Using the spin of an open shell in a 2-RDM bound: 5 electrons in 6 orbitals of the radical cation of spiropentane with its C5–H13 bond stretched to 1.50 Å

C₅H₈⁺, the radical cation of spiropentane (SMILES C1CC12CC2, with its heavy atoms numbered from the left), with its C5–H13 bond stretched from 1.08 to 1.50 Å. We keep 5 electrons in 6 localized ROHF/6-31G orbitals of the doublet, and freeze the other 32. Filled in the mean field: 1 = σ(C5–H13), 2 = σ(C3–C5). Half filled: 3 = p(C3). Empty: 4 = σ*(C3–C5), 5 = σ*(C2–C3), 6 = σ*(C5–H13).

H = Σ h_pq E_pq + ½ Σ (pq|rs)(E_pq E_rs − δ_qr E_ps), where E_pq = a_p†a_q + b_p†b_q, and a and b annihilate up and down electrons. Our bounds are for this finite model, defined by these rounded integrals, with h_pq = h_qp, (pq|rs) = (qp|rs) = (rs|pq) and all others zero. Repulsion integrals under 12 were replaced by their mean field. All energies are in millihartree.
h11 = −2219, h22 = −2644, h33 = −1967, h44 = −1822, h55 = −1306, h66 = −1725, h12 = −107, h13 = 4, h14 = 86, h15 = −18, h16 = −236, h23 = −125, h24 = 23, h25 = 101, h26 = −28, h34 = 62, h35 = −112, h36 = 3, h45 = 31, h46 = 55, h56 = 44
(11|11) = 568, (11|22) = 342, (11|33) = 247, (11|44) = 393, (11|55) = 217, (11|66) = 553, (22|22) = 598, (22|33) = 434, (22|44) = 567, (22|55) = 430, (22|66) = 335, (33|33) = 429, (33|44) = 421, (33|55) = 423, (33|66) = 243, (44|44) = 619, (44|55) = 383, (44|66) = 391, (55|55) = 619, (55|66) = 211, (66|66) = 584
(12|12) = 13, (14|14) = 23, (16|16) = 162, (23|23) = 47, (24|24) = 119, (25|25) = 31, (26|26) = 12, (34|34) = 41, (35|35) = 43, (45|45) = 18, (46|46) = 21
(11|12) = 18, (11|15) = 18, (11|16) = 17, (11|23) = 41, (11|24) = −72, (11|25) = −12, (11|26) = 27, (11|34) = −43, (11|35) = 16, (22|12) = 17, (22|14) = −33, (22|16) = 86, (22|23) = 43, (22|24) = 43, (22|25) = −51, (22|35) = 40, (22|45) = −15, (22|46) = −19, (33|14) = −20, (33|16) = 48, (33|24) = 65, (33|25) = −25, (33|26) = −13, (33|34) = 37, (33|35) = 38, (44|14) = −20, (44|16) = 119, (44|23) = 68, (44|25) = −35, (44|35) = 44, (44|56) = 14, (55|14) = −22, (55|15) = −15, (55|16) = 30, (55|23) = −34, (55|24) = 91, (55|26) = −15, (55|34) = 43, (55|36) = 13, (55|46) = −13, (66|12) = 13, (66|15) = 18, (66|16) = −17, (66|23) = 42, (66|24) = −74, (66|26) = 26, (66|34) = −43, (66|35) = 16
(12|14) = −13, (12|16) = 12, (12|46) = −12, (14|46) = 20, (16|23) = 22, (16|24) = −37, (16|34) = −19, (23|24) = −24, (24|25) = −22, (24|26) = −15, (24|34) = 51, (24|35) = 12, (25|35) = −20, (25|45) = 13, (26|46) = −12

How cheaply can we narrow the window on the energy E of the lowest doublet, and how much comes from its spin alone? The variational 2-RDM (two-electron reduced density matrix) lower bound, or bootstrap, is a semidefinite program. Its unknowns are the one- and two-body moments (expectation values), and it minimizes ⟨H⟩ under conditions that the true state meets. The moments that it finds, the minimizer, need not be those of any state. They can be taken real, and averaged over spin rotations. For an open shell, averaging over rotations makes the program smaller but the bound weaker. We start with the sum rules ⟨N⟩ = 5, ⟨E_pq N⟩ = 5⟨E_pq⟩ and ⟨S²⟩ = ¾, and with ⟨O†O⟩ ≥ 0 for every O that removes two electrons (the P condition), adds two (Q) or moves one (G). Our plan from the start is to take the state with Sz = S in place of the average over rotations. In the first step we compare that with some cheap conditions, and then we set a target for the gap. At each later step we try further conditions, going on to larger ones, up to a limit, if none gains much. We shortlist them by their results, and from that list keep the cheapest that meets the target, or else the cheapest that gains at least nine tenths as much as the best.

For orbital 1, say, α1 = a1†a1, β1 = b1†b1, α1′ = 1 − α1, n1 = E11, m1 = 2 − n1, S1 is its spin, and s1 and d1 project on single and double occupation. A configuration lists the number of electrons in each orbital. The upper bound comes from a trial state, here the lowest doublet eigenvector, at −7912.084. Its main configurations, with their weights rounded down, are 221000 96.4%, 021002 2.4%, 201200 0.42%, 111101 0.12%, 210200 0.11%, 112001 0.06%. Numbers are computed in floating point unless they are called proved. Proved bounds are rounded outwards. Unproved energies and gains can be off by 1 in their last digit, as we round them so that they add up. Working uses the printed numbers, an expectation value given without working uses the unrounded moments, and a 0 may be a small number rounded.

Step 1. P, Q and G give −7914.870, which leaves a gap of 2.786. We show a few of the moments, rounded, in units of 10⁻⁴. We mostly pick ones that differ a lot from the trial state's, or that a test below depends on.
moment | meaning | trial state | minimizer
m1m2 | holes in σ(C5–H13) times holes in σ(C3–C5) | 28 | 130
m1n4 | holes in σ(C5–H13) times electrons in σ*(C3–C5) | 28 | 108
m1n6 | holes in σ(C5–H13) times electrons in σ*(C5–H13) | 1034 | 1072
S1·S3 | spin correlation of σ(C5–H13) and p(C3) | 0 | 20
S3·S6 | spin correlation of p(C3) and σ*(C5–H13) | 0 | 5
E41² | a pair from σ(C5–H13) to σ*(C3–C5) | −203 | −561
E42E43 | electrons from σ(C3–C5) to σ*(C3–C5) and from p(C3) to σ*(C3–C5) | −351 | −442
Against the trial state, the minimizer changes the terms of H that move no electrons by +4.11. Among the others, it saves most on moving two electrons from σ(C3–C5) and p(C3) to σ*(C3–C5) (−0.92), then a pair from σ(C5–H13) to σ*(C3–C5) (−0.82), then two electrons from σ(C5–H13) and σ(C3–C5) to p(C3) and σ*(C5–H13) (−0.59).

In this step we search separately for inequalities that involve the total spin, and reserve up to two numbered tests for them, even if other kinds of test promise more. To find the other numbered tests, we scan thousands of simple inequalities and equations at the minimizer, and pick a few that it breaks, favouring short ones with a large estimated gain.

(1) While p(C3) holds one electron, the other orbitals have spin 0 or 1, to make ½ in all. Then S3·S = ½(S² + S3² − (S − S3)²) is ¾ or −¼. So S3·S ≤ ¾ s3.
⟨S3·S⟩ = ⟨¾ s3 + S1·S3 + S2·S3 + S3·S4 + S3·S5 + S3·S6⟩ = ¾(9929) + 20 + 2 + (−11) + 2 + 5 ≈ 7465
⟨¾ s3 − S3·S⟩ = ¾(9929) − 7465 = −18.25, which is impossible. The trial state gives 0.3.

Erdahl's T2 condition is ⟨O†O + OO†⟩ ≥ 0 for any sum O of products of a creator followed by two annihilators. The three-body terms cancel.
(2) This tests the amplitude for moving a pair from σ(C5–H13) to σ(C3–C5) with the T2 operators u = b2†a1a6, v = b6†a1a6 and w = b1†a2a6, writing (u,v) for ⟨u†v + vu†⟩.
(u,u) = ⟨α1β2′α6 + α1′β2α6′⟩ = ⟨½ m1 − ¼ m1m2 − ¼ m1n6 + ¼ m2n6 + ⅓ S1·S2 + ⅓ S1·S6 + ⅓ S2·S6⟩ = ½(574) − ¼(130) − ¼(1072) + ¼(93) + ⅓(−11) + ⅓(−21) + ⅓(6) ≈ 1.1
(v,v) = ⟨α1α6β6′ + α1′α6′β6⟩ = ⟨½ n6 − d6 + ⅔ S1·S6⟩ = ½(551) − 260 + ⅔(−21) = 1.5
(w,w) = ⟨β1′α2α6 + β1α2′α6′⟩ = ⟨½ m2 − ¼ m1m2 + ¼ m1n6 − ¼ m2n6 + ⅓ S1·S2 + ⅓ S1·S6 + ⅓ S2·S6⟩ = ½(172) − ¼(130) + ¼(1072) − ¼(93) + ⅓(−11) + ⅓(−21) + ⅓(6) ≈ 290
(u,v) = ⟨b6†b2α1′ − b6†b2α6⟩ = ⟨−½ E62n6 + ⅓ E62m1 − ⅙ E61E12⟩ = −½(1) + ⅓(8) − ⅙(−24) ≈ 6.2
(u,w) = ⟨−a2†b2†b1a1⟩ = ⟨−½ E21²⟩ = −½(90) = −45
(v,w) = ⟨−a2†b6†b1a1⟩ = ⟨−½ E21E61⟩ = −½(−4) = 2
For O = 7u − 5v + w, (O,O) = 49(1.1) + 25(1.5) + 290 − 70(6.2) + 14(−45) − 10(2) ≈ −703, which is impossible. The trial state gives 343. Mixing in 703/1046 ≈ 67% of the trial state would repair it, so alone it can close at most that much of the gap.

T1 is like T2, but for products of three annihilators. Braces limit O to some orbitals. Three sets in braces give the orbitals for each of O's three factors. Doublet or quartet limits O to that spin.
A condition's cost is its number of Lagrange multipliers: one for an equation or inequality, and r(r + 1)/2 for each spin block with r rows, which makes 2034 for P, Q and G. Its least eigenvalue is that of its matrix at the current minimizer, in the moments' units, with a row for each distinct product of operators. Its gain is the rise in the bound when we add it and solve again.
Instead of averaging over rotations, we can take the member |ψ⟩ of the multiplet with Sz = S. Its up and down moments are then separate unknowns, the sum rules say that N↑ − 3, N↓ − 2 and S₊ = Σ a_p†b_p annihilate it, and each block has one change in Sz instead of one spin.
To search for good orbitals for a type of condition, we estimate the gains of many choices, solve with up to three of the most promising, and list the best. Other candidates may just take the orbitals of a numbered test. In all we solve with 13 conditions, and list 8.
condition | cost | least eigenvalue | gain
(1) alone | 1 | – | 0.058
(2) alone | 1 | – | 0.064
(1) for every choice of orbitals | 6 | – | 0.058
T1 on {2,3,4} | 37 | −18 | 0.222
doublet T1 on {2}{2,4,6}{3,4,6} | 66 | −17 | 0.232
T1 on {2}{2,4,6}{3,4,6} | 72 | −17 | 0.238
T2 on {1,2,6} | 423 | −16 | 0.156
P, Q and G for Sz = S | 5772 | – | 1.490
Taking Sz = S gains most in this table, but we put a low cap on the others' cost. Adding all of T1 instead would gain 1.725 at a cost of 2695. As planned, we take Sz = S from now on, and the gap falls to 1.296. We set a target of 0.1.

Step 2. The unit is now 10⁻⁵.
moment | meaning | trial state | minimizer
m1m2 | holes in σ(C5–H13) times holes in σ(C3–C5) | 283 | 916
m1n6 | holes in σ(C5–H13) times electrons in σ*(C5–H13) | 10343 | 10637
α1 − β1 | spin density of σ(C5–H13) | 33 | 125
α3 − β3 | spin density of p(C3) | 99666 | 99491
E41² | a pair from σ(C5–H13) to σ*(C3–C5) | −2031 | −5032

The negative eigenvalues of the whole T1 matrix, over spin orbitals, add up to −2958 in those units, with most weight on products of the orbitals 124 (12%), 146 (10%), 246 (9%) and 234 (6%). Those of T2 add up to −15173, led by 6†24 (5%), 2†16 (5%), 1†24 (4%) and 4†24 (4%).

(3) This tests the amplitude for moving a pair from σ*(C3–C5) to σ*(C5–H13) with the T1 operators u = a1a6b6 and v = a1a4b4.
(u,u) = ⟨α1α6β6 + α1′α6′β6′⟩ = ⟨α1′ − α1′α6 − α1′β6 + α6β6⟩ = 2734 − 2726 − 2583 + 2572 = −3, which is already impossible
(v,v) = ⟨α1α4β4 + α1′α4′β4′⟩ = ⟨α1′ − α1′α4 − α1′β4 + α4β4⟩ = 2734 − 199 − 199 + 641 = 2977
(u,v) = ⟨a6†b6†b4a4⟩ = 476
For O = 7u − v, (O,O) = 49(−3) + 2977 − 14(476) = −3834, which is impossible. The trial state gives 1313. So alone it can close at most 3834/5147 ≈ 74% of the gap.

(4) In a doublet, the spins of σ(C3–C5) and σ*(C3–C5) are correlated equally along every axis, since 3 S2z S4z − S2·S4 has spin 2, which can't couple ½ to ½.
⟨3 S2z S4z − S2·S4⟩ = ⟨−½ α2′α4 + ½ β2′α4 + ½ α2′β4 + a2†b4†b2a4 − ½ β2′β4⟩ = −½(618) + ½(668) + ½(515) + 59 − ½(712) = −14.5, which is impossible.

We can ask that a few orbitals have a positive reduced density matrix, with only the electron numbers and spins that the other orbitals can complete. Its higher moments are new unknowns, shared with any other condition on those orbitals. Spin-resolved P, Q and G count only the part of O|ψ⟩ whose spin equals its Sz = M ≥ 0. With O′ = [S₊, O] and O″ = [S₊, O′], its squared norm is ⟨O†O⟩ − ⟨O′†O′⟩/(2M + 2) + ⟨O″†O″⟩/(2(2M + 2)(2M + 3)). The quadrupole sum rules say that all two-body operators of spin 2 have zero expectation in a doublet.
We solve with 12 conditions, and list 9.
condition | cost | least eigenvalue | gain
(3) alone | 1 | – | 0.097
T1 on {1,4,6} | 92 | −81 | 0.206
T2 on {4}†{4}{1,2,6} | 102 | −55 | 0.010
quadrupole sum rules | 120 | – | 0.081
density matrices of all pairs | 390 | – | 0.002
density matrices of {1,2,6}, {1,4,6} and {2,3,4} | 654 | – | 0.455
spin-resolved Q | 786 | −24 | 0.043
spin-resolved P | 786 | −26 | 0.018
spin-resolved G | 3294 | −55 | 0.136
We keep the density matrices of {1,2,6}, {1,4,6} and {2,3,4}, and the gap falls to 0.841.

Step 3.
moment | meaning | trial state | minimizer
m1m2 | holes in σ(C5–H13) times holes in σ(C3–C5) | 283 | 635
m1n4 | holes in σ(C5–H13) times electrons in σ*(C3–C5) | 278 | 588
α1 − β1 | spin density of σ(C5–H13) | 33 | 86
α3 − β3 | spin density of p(C3) | 99666 | 99542
E61² | a pair from σ(C5–H13) to σ*(C5–H13) | −31270 | −31476

The negative eigenvalues of T1 add up to −1769, led by 124 (11%), 246 (10%), 146 (10%) and 126 (7%). Those of T2 add up to −8980, led by 2†16 (4%), 1†24 (4%), 6†24 (4%) and 4†24 (3%).

(5) In a doublet, the spins of σ(C5–H13) and σ*(C5–H13) are correlated equally along every axis, since S1·S6 − 3 S1z S6z has spin 2, which can't couple ½ to ½.
⟨S1·S6 − 3 S1z S6z⟩ = ⟨½ α1′α6 − ½ β1′α6 − ½ α1′β6 − a1†b6†b1a6 + ½ β1′β6⟩ = ½(2714) − ½(2625) − ½(2574) − 112 + ½(2693) = −8, which is impossible.

The Brillouin conditions are ⟨[H, E_pq]⟩ = 0, which holds in any eigenstate.
We solve with 23 conditions, and list 12. From a long list like this one we also drop some at random, but never the best of all.
condition | cost | least eigenvalue | gain
Brillouin conditions | 15 | – | 0.015
T1 on {2,3,5} | 92 | −3.5 | 0.001
T1 on {4}{6}{1,2,3} | 102 | −27 | 0.008
quadrupole sum rules | 120 | – | 0.035
T1 on {1,2,4,6} | 620 | −48 | 0.048
density matrices of {1,4,5}, {2,4,5} and {4,5,6} | 654 | – | 0.057
spin-resolved Q | 786 | −9.9 | 0.013
spin-resolved P | 786 | −19 | 0.015
T1 on {1,2,4}{1,3,4,6}{2,3,4,6} | 2462 | −93 | 0.217
T1 on {1,2,3,4,6} | 2660 | −95 | 0.223
spin-resolved G | 3294 | −24 | 0.067
T2 on {1,2,4,6}†{2,6}{1,2,4,6} | 5112 | −51 | 0.032
We keep T1 on {1,2,4}{1,3,4,6}{2,3,4,6}, and the gap falls to 0.624.

Step 4.
moment | meaning | trial state | minimizer
m1m2 | holes in σ(C5–H13) times holes in σ(C3–C5) | 283 | 491
m1n5 | holes in σ(C5–H13) times electrons in σ*(C2–C3) | 20 | 186
α1 − β1 | spin density of σ(C5–H13) | 33 | 74
α3 − β3 | spin density of p(C3) | 99666 | 99591
E61² | a pair from σ(C5–H13) to σ*(C5–H13) | −31270 | −31440
Against the trial state, the minimizer changes the terms of H that move no electrons by +1.27. Among the others, it saves most on moving a pair from σ(C5–H13) to σ*(C5–H13) (−0.28), then two electrons from σ(C5–H13) and σ(C3–C5) to σ*(C3–C5) and σ*(C5–H13) (−0.26), then a pair from σ(C3–C5) to σ*(C2–C3) (−0.15).

The negative eigenvalues of T1 add up to −732, led by 246 (13%), 124 (9%), 115 (7%) and 135 (5%). Those of T2 add up to −4753, led by 6†16 (4%), 4†25 (4%), 6†15 (4%) and 4†24 (3%).

(6) This tests the amplitude for moving an electron from σ*(C3–C5) to σ*(C2–C3) with the T1 operators u = a1a3a5, v = a1a2a5 and w = a1a3a4.
(u,u) = ⟨α1α3α5 + α1′α3′α5′⟩ = ⟨α1′ − α1′α3 − α1′α5 + α3α5⟩ = 2717 − 2676 − 56 + 50 = 35
(v,v) = ⟨α1α2α5 + α1′α2′α5′⟩ = ⟨α5 + α1′α2′ − α1′α5 − α2′α5⟩ = 99 + 83 − 56 − 74 = 52
(w,w) = ⟨α1α3α4 + α1′α3′α4′⟩ = ⟨α1′ − α1′α3 − α1′α4 + α3α4⟩ = 2717 − 2676 − 95 + 575 = 521
(u,v) = ⟨−a3†a2α1′ + a3†a2α5⟩ = −(−17) + 24 = 41
(u,w) = ⟨−a5†a4α1′ + a5†a4α3⟩ = −13 + (−119) = −132
(v,w) = ⟨a3†a4†a5a2⟩ = −50
For O = 6u − 3v + w, (O,O) = 36(35) + 9(52) + 521 − 36(41) + 12(−132) − 6(−50) = −511, which is impossible. The trial state gives 234. So alone it can close at most 511/745 ≈ 69% of the gap.

(7) In a doublet, the spins of p(C3) and σ*(C3–C5) are correlated equally along every axis, since S3·S4 − 3 S3z S4z has spin 2, which can't couple ½ to ½.
⟨S3·S4 − 3 S3z S4z⟩ = ⟨−½ α3α4 + ½ β3α4 + ½ α3β4 − a3†b4†b3a4 − ½ β3β4⟩ = −½(575) + ½(52) + ½(539) − 5 − ½(23) = −8.5, which is impossible.

T2′ extends T2 by letting each of its two squares add its own single annihilators, on any of the same orbitals, to O.
We solve with 12 conditions, and list 10.
condition | cost | least eigenvalue | gain
(6) alone | 1 | – | 0.004
quadrupole sum rules | 120 | – | 0.024
spin-resolved Q | 786 | −5.5 | 0.013
spin-resolved P | 786 | −9.2 | 0.010
density matrices of {1,4,5}, {1,5,6}, {2,4,5} and {4,5,6} | 872 | – | 0.068
T1 on {4,5}{2,3,4}{2,3,5,6} | 1572 | −14 | 0.035
T1 on {2,3,4,5,6} | 2660 | −27 | 0.096
spin-resolved G | 3294 | −19 | 0.047
all of T1 | 8610 | −50 | 0.333
T2′ on {1,4,5,6}†{1,2,6}{4,5,6} | 13266 | −25 | 0.048
We keep all of T1, and the gap falls to 0.291.

Step 5.
moment | meaning | trial state | minimizer
m1n5 | holes in σ(C5–H13) times electrons in σ*(C2–C3) | 20 | 90
n5n6 | electrons in σ*(C2–C3) times electrons in σ*(C5–H13) | 13 | 71
α1 − β1 | spin density of σ(C5–H13) | 33 | 62
α3 − β3 | spin density of p(C3) | 99666 | 99617
E61E42 | electrons from σ(C5–H13) to σ*(C5–H13) and from σ(C3–C5) to σ*(C3–C5) | 6957 | 7254

The negative eigenvalues of T2 add up to −961, led by 6†16 (9%), 4†24 (5%), 4†25 (5%) and 1†16 (5%).

(8) In a doublet, the spins of σ(C3–C5) and p(C3) are correlated equally along every axis, since 3 S2z S3z − S2·S3 has spin 2, which can't couple ½ to ½.
⟨3 S2z S3z − S2·S3⟩ = ⟨−½ α2′α3 + ½ β2′α3 + ½ α2′β3 + a2†b3†b2a3 − ½ β2′β3⟩ = −½(626) + ½(710) + ½(53) + (−2) − ½(144) = −5.5, which is impossible.

condition | cost | least eigenvalue | gain
Brillouin conditions | 15 | – | 0.000
quadrupole sum rules | 120 | – | 0.019
density matrices of all pairs | 390 | – | 0.000
spin-resolved Q | 786 | −0.57 | 0.000
spin-resolved P | 786 | −4.4 | 0.004
density matrices of {1,2,3}, {1,2,4}, {1,2,5} and {1,3,4} | 872 | – | 0.004
spin-resolved G | 3294 | −3.8 | 0.017
T2 on {4,5,6}†{2,4,5,6}{1,2,4,5,6} | 11436 | −4.8 | 0.003
T2 on {1,2,3,4,6} | 33350 | −26 | 0.092
all of T2 | 102132 | −40 | 0.282
We keep all of T2, and the gap falls to 0.009.

That meets the target. All three spin-resolved conditions and the quadrupole sum rules, in place of our additions, would leave 1.074. Leaving out each addition in turn would lose 0.000, 0.000, 0.001 and 0.282. So all of T1, the costliest that the target can spare, could now be dropped, which would save 8610 and leave a gap of 0.010. For comparison, P, Q and G for Sz = S would leave 0.292 with all of T1 at a cost of 8610, or 0.010 with all of T2′ at a cost of 109632.

For the conditions that we kept, the Lagrange multipliers write H as a constant plus terms with nonnegative expectation values (a sum-of-squares certificate, too long to print). Rounding them and the trial state, checking in exact arithmetic and rounding the result outwards proves −7912.094 ≤ E ≤ −7912.084.
Evaluating the certificate in the trial state shows where the remaining gap is, rounded so as to add up: 0.001 in all of T1 and 0.008 in all of T2. The other conditions have under 0.001 each.